Bounds on ground-state correlations in the t–J–V model on the square tube at n = 1/4

Spin-½ electrons move on an infinite one-dimensional lattice with sites A, B, C and D in each cell, and the operators c are projected so that no site is doubly occupied. Each cell's bonds, with the far end's cell offset in brackets, are of two types:
  α (legs): A–A(1), B–B(1), C–C(1), D–D(1), with t = 1, V = 0.5, J = 1.5
  β (rungs): A–B, A–D, B–C, C–D, with t = 0.7, V = 0.35, J = 0.73
Each site has four bonds.

  H = Σ_bonds [−t T_ij + V n_i n_j + J(S_i·S_j − (1/4) n_i n_j)],

with T_ij = Σ_σ (c†_iσ c_jσ + h.c.), n_i = n_i↑ + n_i↓ and S_i the spin at i. There are n = 1/4 electrons per site, or 1 per cell, and e is the ground-state energy per site. What can be proved about ⟨S(A0)·S(A1)⟩ and ⟨n(A0) n(A1)⟩ and about other local means, in any ground state averaged over the translations and point symmetries of H? Sites are named by position, so B1 is site B of cell 1.

Bounds and proved ranges are rounded outwards (lower ends down, upper ends up), and a tiny safety margin can shift even round values. Percentages and ratios come from the printed numbers.

Averaging also over spin rotations changes none of the means bounded here. The state's expectation values (moments) have the given density, and obey four more kinds of constraint. Minimizing and maximizing a mean over all symmetric moments that do so is a semidefinite program, whose dual certifies the range.

Positivity: ⟨O†O⟩ ≥ 0 for every O on one bond, and for all linear combinations of the following. Operators are taken from windows: those of radius 0 to 6, counted in bonds, around the site A0 hold 1, 5, 12, 20, 28, 36 and 44 sites. The largest supplies c_i. That of radius 2 supplies S_i; n_i; c†_i c_j; c_i c_j; ñ_i c_j; S_i c_j; S_i S_j. Here a pair i, j is a bond; ñ_i = n_i − 2/3. Adjoints and all spin components are included. Positivity is also imposed for all O on the sites A0 B0 A1 B1. These involve 626 moments and give e ≥ −0.6611.

Energy: a ground state lies below every trial state. Uncorrelated sites, filled at random, have energy about 0.0183. A Fermi sea with one fixed spin direction on each site (a net spin of 0.12 per site) gives e ≤ −0.5300. Matrix-product states of bond dimension 16, 40 and 100 give e ≤ −0.5966, −0.6088 and −0.6141. So the moments' energy is held below −0.6141.

Stationarity: ⟨[H, O]⟩ = 0 for every number-conserving O. A search among O of low degree gave no independent equations with no new moments.

Stability: the state is a ground state of H − μN for some chemical potential μ, so ⟨O†[H − μN, O]⟩ ≥ 0. This is imposed for linear combinations of one-site operators from the window of radius 2. Since μ is unknown, they have to conserve N. For Hermitian O it is the sum rule ⟨[O, [H, O]]⟩ ≥ 0:
  O = n(A0) gives 1.4⟨T(A0,B0)⟩ + 2⟨T(A0,A1)⟩ ≥ 0;
  O = Sᶻ(A0) gives 0.35⟨T(A0,B0)⟩ − (73/75)⟨S(A0)·S(B0)⟩ + 0.5⟨T(A0,A1)⟩ − 2⟨S(A0)·S(A1)⟩ ≥ 0.

The table has the proved ranges as constraints are added, and then as some are weakened again.
constraints | ⟨S(A0)·S(A1)⟩ | ⟨n(A0) n(A1)⟩ | seconds
single bonds and energy | −0.177 to 0.024 | 0.000 to 0.236 | <0.1
positivity and energy | −0.055 to 0.011 | 0.000 to 0.091 | 5
+ stationarity | −0.055 to 0.011 | 0.000 to 0.091 | 5
+ stability | −0.055 to 0.011 | 0.000 to 0.091 | 6
all four, with the mean-field ceiling −0.5300 | −0.078 to 0.021 | 0.000 to 0.143 | 5
no energy ceiling | −0.120 to 0.042 | 0.000 to 0.251 | 4
no energy ceiling and no stability | −0.120 to 0.063 | 0.000 to 0.251 | 4
For ⟨S(A0)·S(A1)⟩, stationarity leaves the range as it is. With no ceiling it is 2.5 times as wide, and there stability cuts 11% of the range. For ⟨n(A0) n(A1)⟩, stationarity leaves the range as it is. With no ceiling it is 2.8 times as wide.

With all constraints, the proved ranges are these, beside uncertified values.
mean | bonds apart | proved range | best trial state | mean field
⟨T(A0,B0)⟩ | 1 | 0.192 to 0.476 | 0.358 | 0.247
⟨T(A0,A1)⟩ | 1 | 0.228 to 0.458 | 0.342 | 0.386
⟨T(A0,C0)⟩ | 2 | −0.084 to 0.496 | 0.266 | −0.006
⟨T(A0,B1)⟩ | 2 | 0.156 to 0.299 | 0.254 | 0.159
⟨T(A0,A2)⟩ | 2 | −0.077 to 0.376 | 0.135 | 0.162
⟨S(A0)·S(A1)⟩ | 1 | −0.055 to 0.011 | −0.014 | 0.006
⟨S(A0)·S(B0)⟩ | 1 | −0.055 to 0.015 | −0.018 | 0.012
⟨S(A0)·S(C0)⟩ | 2 | −0.106 to 0.091 | −0.016 | 0.016
⟨S(A0)·S(A2)⟩ | 2 | −0.095 to 0.083 | −0.004 | 0.014
⟨S(A0)·S(B1)⟩ | 2 | −0.067 to 0.019 | −0.012 | 0.014
⟨n(A0) n(A1)⟩ | 1 | 0.000 to 0.091 | 0.039 | 0.025
⟨n(A0) n(B0)⟩ | 1 | 0.003 to 0.094 | 0.039 | 0.047
⟨n(A0) n(A2)⟩ | 2 | 0.000 to 0.143 | 0.059 | 0.056
⟨n(A0) n(C0)⟩ | 2 | 0.000 to 0.153 | 0.055 | 0.062
⟨n(A0) n(B1)⟩ | 2 | 0.006 to 0.118 | 0.053 | 0.056

The sign of the spin correlation is left open for ⟨S(A0)·S(A1)⟩, ⟨S(A0)·S(B0)⟩, ⟨S(A0)·S(C0)⟩, ⟨S(A0)·S(A2)⟩ and ⟨S(A0)·S(B1)⟩. The ranges exclude none of the mean-field values. The energy itself is known to 7.4% of the 0.6324 gained over the uncorrelated sites: −0.6611 ≤ e ≤ −0.6141.